A donor in a prolate valley and a magnetic field

The masses along x, y and z are 1, 1 and 2. In effective atomic units H = ½(p_x + A_x)² + ½(p_y + A_y)² + 0.25p_z² − 1/r, with A = 1.5(−y, x, 0) for a field B = 3. Enclose E, the second level with L_z = m = −1 and even parity under z → −z, in the 3D continuum.

Bounds are rounded outwards (lower ones down, upper ones up). Gaps and percentages come from the printed numbers.

Without the attraction the spectrum starts at E₀ = 1.5, the lowest Landau level.

Lowering every inverse mass to 0.5 and dropping the harmonic term leaves a Coulomb level with n = 3, so E ≥ −1/(2·0.5·3²) − 1.5 ≥ −1.6112.

To prove E ≥ ε, show that H − ε has at most one negative eigenvalue. For a share t of the kinetic energy, write H − ε = [t(p² + λ²)/2 − 1/r] + W. The bracket is diagonal in the Sturmians, which are Coulomb functions with the common exponent λ and ⟨1/r⟩ = 1. Its entries are tλn − 1, with n = radial nodes + ℓ + 1, so only the first few are negative. W is a sum of squares ‖Xψ‖². Projecting each Xψ on a few Sturmians can only lower it, and leaves a finite matrix (Bazley–Fox).

Take t = 0.5, λ = 0.35 and ε = −0.0307, so that W = 0.25|p_x − ip_y − 1.5i(x − iy)|² + 0.5625(x² + y²) + 0.000075 in this sector, where |X|² means X†X. Drop the last term, which is positive. Let c₁ to c₈ be ψ's coefficients on (nℓ) = 2p, 3p, 4p, 4f, 5p, 5f, 6p, 6f. The bracket is nonnegative on all others, and on these it gives
  −0.65c₁² − 0.475c₂² − 0.3c₃² − 0.3c₄² − 0.125c₅² − 0.125c₆² + 0.05c₇² + 0.05c₈².
Projected on n ≤ 4, the term in |p_x − ip_y − 1.5i(x − iy)|² adds
  149.0(c₁ − 1.556c₂ + 1.011c₃ − 0.5458c₄ − 0.2493c₅ + 0.1960c₆ + 0.004862c₇ − 0.003183c₈)²
  + 256.4(c₂ − 1.956c₃ + 0.2984c₄ + 1.400c₅ − 0.6021c₆ − 0.3504c₇ + 0.2294c₈)².
The term in x² + y² adds
  157.4(c₁ − (3/2)c₂ + (3√10/10)c₃ − (2√15/15)c₄ − (√5/10)c₅ + (√30/30)c₆)²
  + 275.5(c₂ − (3√10/5)c₃ + (8√15/105)c₄ + (3√5/5)c₅ − 0.5738c₆ − (2√35/35)c₇ + (2√15/35)c₈)²
  + 144.3(c₃ − (25√2/22)c₅ + (2√14/11)c₇)²
  + 164.9(c₄ − (29√2/44)c₆ + (3/11)c₈)²
  + 20.87(c₅ − (2√7/7)c₇)²
  + 96.61(c₆ − (√2/3)c₈)².
The sum has the diagonal 306, 1246, 2411, 298, 1409, 434, 142, 60.8. Eliminating c₈ down to c₁ gives the pivots 60.8, 114, 23.8, 96.0, 0.641, 38.9, 7.12, −8.35. With only one negative pivot, E ≥ −0.0307.

Now every square is projected on n ≤ N + 1 and ℓ ≤ max ℓ + 1. The upper bound is Rayleigh–Ritz's on n ≤ N, with its own λ, and both are checked in interval arithmetic.
N | max ℓ | functions | λ | t | lower | upper | gap/binding | seconds, given λ
3 | 2 | 2 | 2.4 | 0.098 | 0.92 | 4.4 | 15 | 0.06
4 | 3 | 4 | 2.4 | 0.083 | 1.01 | 1.91 | 3.8 | 0.07
6 | 5 | 9 | 2.4 | 0.064 | 1.12 | 1.52 | 1.7 | 0.08
8 | 7 | 16 | 2.4 | 0.051 | 1.200 | 1.38 | 0.77 | 0.1
11 | 10 | 30 | 3 | 0.032 | 1.2583 | 1.313 | 0.23 | 0.07
15 | 14 | 56 | 3 | 0.031 | 1.2648 | 1.278 | 0.056 | 0.07
21 | 18 | 108 | 4 | 0.021 | 1.26596 | 1.2692 | 0.014 | 0.09
29 | 22 | 198 | 4 | 0.021 | 1.266161 | 1.26692 | 0.0032 | 0.1
41 | 28 | 378 | 6 | 0.011 | 1.2661972 | 1.266282 | 3.6e-4 | 0.4
56 | 36 | 684 | 6 | 0.011 | 1.2661998 | 1.2662042 | 1.9e-5 | 1
The binding energy obeys 0.2337958 ≤ E₀ − E ≤ 0.2338002, and relative gaps use its lower end. The earlier lower bounds fall short of the best upper one by 1230% (heaviest mass) and 555% (the worked projection).

At N = 29 and ε = 1.266161, W = 0.4895|p_x − ip_y − 1.5i(x − iy)|² + 0.023625(x² + y²) + 0.2395p_z² + 0.002839. Without the term in |p_x − ip_y − 1.5i(x − iy)|², the bound is 0.2; without x² + y², the bound is 1.235; without p_z², the bound is 0.76.

Keeping only the lowest angular momenta, at N = 29 and the same λ, with t searched afresh:
max ℓ | its weight in ψ at N = 56 (uncertified) | lower | upper
1 | 0.0969 | 1.03 | 3.4
3 | 0.3854 | 1.14 | 1.71
5 | 0.2784 | 1.224 | 1.45
7 | 0.1381 | 1.254 | 1.354
9 | 0.0600 | 1.2605 | 1.310

The best Ritz function's moments (uncertified) are ⟨1/r⟩ ≈ 0.370, ⟨x² + y²⟩ ≈ 1.31, ⟨z²⟩ ≈ 10.8, ⟨p_x² + p_y²⟩ ≈ 3.06 and ⟨p_z²⟩ ≈ 0.531.

Other levels, bounded the same way:
sector | level | lower | upper | level − E ≥ | ≤
m = 0, even in z | 1 | 0.13077 | 0.13084 | −1.13544 | −1.13535
m = 0, odd in z | 1 | 1.01731 | 1.01732 | −0.24890 | −0.24887
m = −1, odd in z | 1 | 1.12013 | 1.12014 | −0.14608 | −0.14605
m = −1, even in z | 1 | 0.71148 | 0.71153 | −0.55473 | −0.55466

Varying B:
B | E₀ | binding at least | at most
0.9 | 0.45 | 0.17793 | 0.17794
2.1 | 1.05 | 0.21653 | 0.21656
3 | 1.5 | 0.23379 | 0.23381
4.2 | 2.1 | 0.25008 | 0.25046